²²Ne in the d5/2–s1/2–d3/2 shell model with a contact force, spin 3

²²Ne is modelled as two protons and four neutrons outside an inert ¹⁶O core, in the finite basis of the orbits 0d5/2, 1s1/2 and 0d3/2 at ε = 0, 0.9 and 5.1 MeV. They interact only through the contact force −C b³ δ(r₁ − r₂), for oscillator orbitals of length b, with C = 100 MeV for pairs of isospin 0 and 60 MeV for isospin 1. Bound E, the lowest of the 798 levels with spin I = 3.

Bounds are rounded outwards (lower ones down, upper ones up). Gaps come from the printed numbers, and each set of other percentages is rounded to sum to 100%, counting any unlisted rest.

Diagonal elements of the interaction V, in MeV:
d5/2–d5/2, J = 0…5: −3.00, −2.71, −0.69, −1.52, −0.29, −2.38
d5/2–s1/2, J = 2, 3: −0.79, −1.98 (T = 0) and −0.71, 0 (T = 1)
d5/2–d3/2, J = 1…4: −6.00, −2.38, −1.24, −2.38 (T = 0) and 0, −0.34, 0, −1.14 (T = 1)
s1/2–s1/2, J = 0, 1: −2.44, −4.07
s1/2–d3/2, J = 1, 2: −1.98, −1.19 (T = 0) and 0, −0.48 (T = 1)
d3/2–d3/2, J = 0…3: −2.00, −2.00, −0.40, −2.00
Between J = 0 pairs in d5/2, s1/2, d3/2, V ≈ [−3.00, −1.03, −2.45; −1.03, −2.44, −0.84; −2.45, −0.84, −2.00].

Average over all determinants of protons (d5/2)², neutrons (d5/2)⁴. Pair counts times means of the unrounded V, isospin 0 then 1, are (14/3)·(−2.143) + (31/3)·(−0.600) for d5/2–d5/2. With Σε = 0, this centroid, taken without regard to spin, is −16.20.

H is the sum over 15 pairs of V + (ε₁ + ε₂)/5, whose lowest eigenvalues, with their (J, T), are at least −8.567 (1, 0), −4.961 (0, 1), −3.413 (3, 0) and −2.800 (2, 0). So E ≥ 15·(−8.567) ≥ −128.51. By Yang's bound one pair state holds at most 6·20/(2·24) = 5/2 pairs, so filling the multiplets gives E ≥ (15/2)·(−8.567) + (15/2)·(−4.961) ≥ −101.46.

Minimizing ⟨H⟩ over two-body density matrices that obey necessary conditions gives a lower bound. Coupled to good angular momentum, the matrix has 63 entries, with ⟨I²⟩ = 12 (which fixes the spin only on average) and ⟨T²⟩ ≥ 2. D, Q and G require ⟨O†O⟩ ≥ 0 for O = aa, a†a† and a†a, and T1 and T2 require ⟨O†O + OO†⟩ ≥ 0 for a†a†a† and a†a†a, in blocks labelled by the rank and isospin of O. Where a row's optimum clearly violates a block not yet imposed, one is named. The last row gives up isospin averaging, to fix exactly Z = 2 valence protons.
conditions | blocks, largest size | E ≥ | gap | violated eigenvalue | time
D | 10, 5 | −61.05 | 440% | G(2, 0): −0.64 | 40 ms
DQ | 20, 5 | −61.05 | 440% | G(2, 0): −0.64 | 60 ms
DG | 22, 8 | −36.39 | 143% | T2(5/2, 1/2): −0.15 | 60 ms
DQG | 32, 8 | −36.39 | 143% | T2(5/2, 1/2): −0.15 | 0.1 s
+T1 | 45, 22 | −36.39 | 143% | T2(5/2, 1/2): −0.15 | 0.2 s
+T2 | 60, 66 | −32.02 | 91% | – | 1 s
+sharp Z | 64, 130 | −29.60 | 61% | – | 16 s
From above, diagonalization (2,679 states, 0.4 s) gives −24.50. So −29.60 ≤ E ≤ −24.50 MeV, with the lower bound from the +sharp Z row, whose own certificate isn't printed. Gaps to that upper bound are shares of 8.30 MeV, the trial state's gain below the centroid.

In the trial state, the DQG certificate's squares make up its gap of 11.89 MeV (G 77%, D 23%). Of its 12 G blocks, these matter most. Listed, from unrounded values, are the lowest eigenvalue at the DQ optimum, the MeV lost if the block is dropped, its squares' value in the trial state, and the main transitions in its leading square.
block | eigenvalue | loss | value | transitions
(1, 0) | −0.46 | 4.8 | 0.85 | 53% d3/2→d5/2, 22% d3/2→d3/2, 13% s1/2→s1/2
(2, 0) | −0.64 | 3.5 | 1.54 | 36% d3/2→s1/2, 29% s1/2→d5/2, 25% d5/2→s1/2
(3, 0) | −0.21 | 3.5 | 1.21 | 48% d3/2→d5/2, 27% d5/2→d5/2, 22% d3/2→d3/2
(1, 1) | −0.25 | 0.97 | 3.15 | 43% d3/2→d5/2, 20% d5/2→d5/2, 17% s1/2→s1/2
(2, 1) | −0.11 | 0.96 | 1.87 | 27% d5/2→d5/2, 23% d3/2→d3/2, 22% d3/2→d5/2
(0, 1) | −0.16 | 0.56 | 0.49 | 58% s1/2→s1/2, 26% d3/2→d3/2, 16% d5/2→d5/2

The orbits' occupations (uncertified), and the number of pairs in the fullest J = 0 isotriplet:
optimum | d5/2 | s1/2 | d3/2 | pairs
DQ | 2.69 | 1.52 | 1.79 | 3.62
DQG | 3.66 | 1.35 | 1.00 | 0.92
+T1 | 3.66 | 1.35 | 1.00 | 0.92
+T2 | 4.03 | 1.26 | 0.72 | 1.22
diagonalization | 3.98 | 1.46 | 0.56 | 1.03

The lowest level of each of these spins, with the same H, has these two lower bounds and upper bound:
I | DQG | +T2, proton number fixed exactly | E ≤
0 | −37.64 | −30.94 | −29.44
1 | −37.52 | −30.75 | −23.85
2 | −37.10 | −30.31 | −26.62
3 | −36.39 | −29.60 | −24.50
4 | −35.39 | −28.56 | −25.54
5 | −34.10 | −27.11 | −22.35
6 | −32.48 | −25.18 | −22.12
These figures can't order I = 1, 2 or 3 against I = 0. Above the I = 0 level, I = 4 lies at 0.88 to 5.40, I = 5 lies at 2.33 to 8.59 and I = 6 lies at 4.26 to 8.82 MeV. A mixture of the I = 0 and 6 trial states has the same ⟨I²⟩ as I = 3 and an energy of at most −27.34, so no further positivity condition could lift that spin's bound above that energy.